Limits on short-range order in an alloy on the hyperkagome lattice

The infinite hyperkagome lattice has sites (1,−1,−1), (2,0,−1), (−1,1,−1), (1,0,0), (0,1,0), (−1,2,0), (−1,−1,1), (0,0,1), (2,2,1), (0,−1,2), (2,1,2), (1,2,2), repeated with periods (4,0,0), (0,4,0) and (0,0,4), with metric R² = x² + y² + z². A fraction θ of the sites hold solute atoms (n = 1), and the rest host atoms (n = 0). Each symmetry class of pairs has a mean P = ⟨nᵢnⱼ⟩ and a Warren–Cowley parameter α = (P − θ²)/(θ − θ²).

class | R² | example | pairs per site
1 | 2 | (1,0,0) to (0,1,0) | 2
2′ | 6 | (1,0,0) to (−1,−1,1) | 1

Bound α₂′ from both sides, over all arrangements with (θ, α₁) = (1/2, −0.25), (1/6, 0.7) or (2/5, 0).

An inequality that holds in every state of a small cluster can be averaged over all the cluster's symmetry images. That makes it a linear constraint on the moments (θ, P₁, P₂′) in any configuration, periodic or not. Below, a, b, c, … are the values on a cluster's sites, in order, and brackets give the classes of their pairs. Coexisting domains of periodic structures attain any weighted mean of their moments.

For (1/2, −0.25), P = (1 + α)/4.
On the equilateral triangle a (1,0,0), b (0,1,0), c (0,0,1) [all pairs in class 1], the integer N = a+b+c has ⟨N⟩ = 3θ and ⟨N²⟩ = 3θ + 6P₁, so (N−1)(N−2) ≥ 0 gives L₁ = 1 − 3θ + 3P₁ ≥ 0.
P₁ = (3θ + L₁ − 1)/3 ≥ 1/6, so α₁ ≥ −1/3. Let I be solute atoms only where x + 2y ≡ 0, 3 mod 4 (12-site cell, space group P4₁2₁2), with moments (1/3, 0, 0). Let II be host atoms only where 2x + z ≡ 0, 3 mod 4 (12-site cell, space group P4₁2₁2), with moments (2/3, 1/3, 1/3). The mixture (1/2) I + (1/2) II attains it.
On (1,0,0), (0,1,0) [in class 1], L₂ = ⟨a(1−b)⟩ = θ − P₁ ≥ 0.
P₁ = θ − L₂ ≤ 1/2, so α₁ ≤ 1. Let III be the pure host, with moments (0, 0, 0). Let IV be the pure solute, with moments (1, 1, 1). The mixture (1/2) III + (1/2) IV attains it.

Now fix α₁ = −0.25, so that P₁ = 3/16.
On the triangle a (1,−1,−1), b (1,0,0), c (0,1,0) [ab, bc in class 1; ac in 2′], (a+b+c−1)(a+b+c−2) ≥ 0 gives L₃ = 1 − 3θ + 2P₁ + P₂′ ≥ 0.
P₂′ = 3θ + L₃ − 1 − 2P₁ ≥ 1/8, so α₂′ ≥ −1/2. Let V be solute atoms only at (3,2,0), (0,0,1), (−2,2,1), (3,3,1), (−2,1,2), (1,2,2), (0,3,2), (2,0,3), (−1,1,3), (1,3,3), (1,0,4), (0,1,4), with periods (4,4,0), (4,0,4), (0,4,4) (24-site cell, space group R3), with moments (1/2, 1/4, 0). The mixture (3/8) I + (1/4) V + (3/8) II attains it.
On (1,0,0), (−1,−1,1) [in class 2′], L₄ = ⟨b(1−a)⟩ = θ − P₂′ ≥ 0.
P₂′ = θ − L₄ ≤ 1/2, so α₂′ ≤ 1. Let VI be solute atoms only at (2,1,−2), (0,3,−2), (−1,1,−1), (3,−2,0), (1,0,0), (4,1,0), (1,4,0), (−1,−1,1), (0,0,1), (2,2,1), (−1,3,1), (3,3,1), (1,−2,2), (−2,1,2), (2,1,2), (−2,0,3), (1,3,3), (1,0,4), with periods (4,4,4), (4,−4,4), (−4,4,4) (48-site cell, space group R32), with moments (3/8, 1/16, 3/8). Let VII be solute atoms only where x + 2y ≡ 2, 3 mod 4 (12-site cell, space group C222₁), with moments (1/2, 1/6, 1/2). Let VIII be host atoms only at (3,2,0), (0,3,2), (2,0,3), with periods (4,0,0), (0,4,0), (0,0,4) (12-site cell, space group R32), with moments (3/4, 1/2, 3/4). The mixture (1/3) VI + (1/2) VII + (1/6) VIII attains it. These bounds on α₂′ span 75% of a lone pair's range, −1 to 1.

For (1/6, 0.7), P = (1 + 5α)/36, so P₁ = 1/8.
On the sites of L₃, (a−b+c)(a−b+c−1) ≥ 0 gives L₅ = θ − 2P₁ + P₂′ ≥ 0.
P₂′ = 2P₁ + L₅ − θ ≥ 1/12, so α₂′ ≥ 2/5. The mixture (3/4) III + (1/6) V + (1/12) IV attains it.
P₂′ = θ − L₄ ≤ 1/6, so α₂′ ≤ 1. The mixture (3/4) III + (2/15) VI + (7/60) IV attains it. These bounds on α₂′ span 50% of a lone pair's range, −1/5 to 1. They rule out α₂′ = 0.

For (2/5, 0), P = (4 + 6α)/25, so P₁ = 4/25.
Trivially P₂′ ≥ 0, so α₂′ ≥ −2/3. The mixture (3/25) III + (6/25) I + (16/25) V attains it.
P₂′ = θ − L₄ ≤ 2/5, so α₂′ ≤ 1. The mixture (3/25) III + (96/125) VI + (14/125) IV attains it. These bounds on α₂′ span 100% of a lone pair's range, −2/3 to 1.

The searches whose results were kept took 0.04 s, with candidate clusters and inequalities already listed.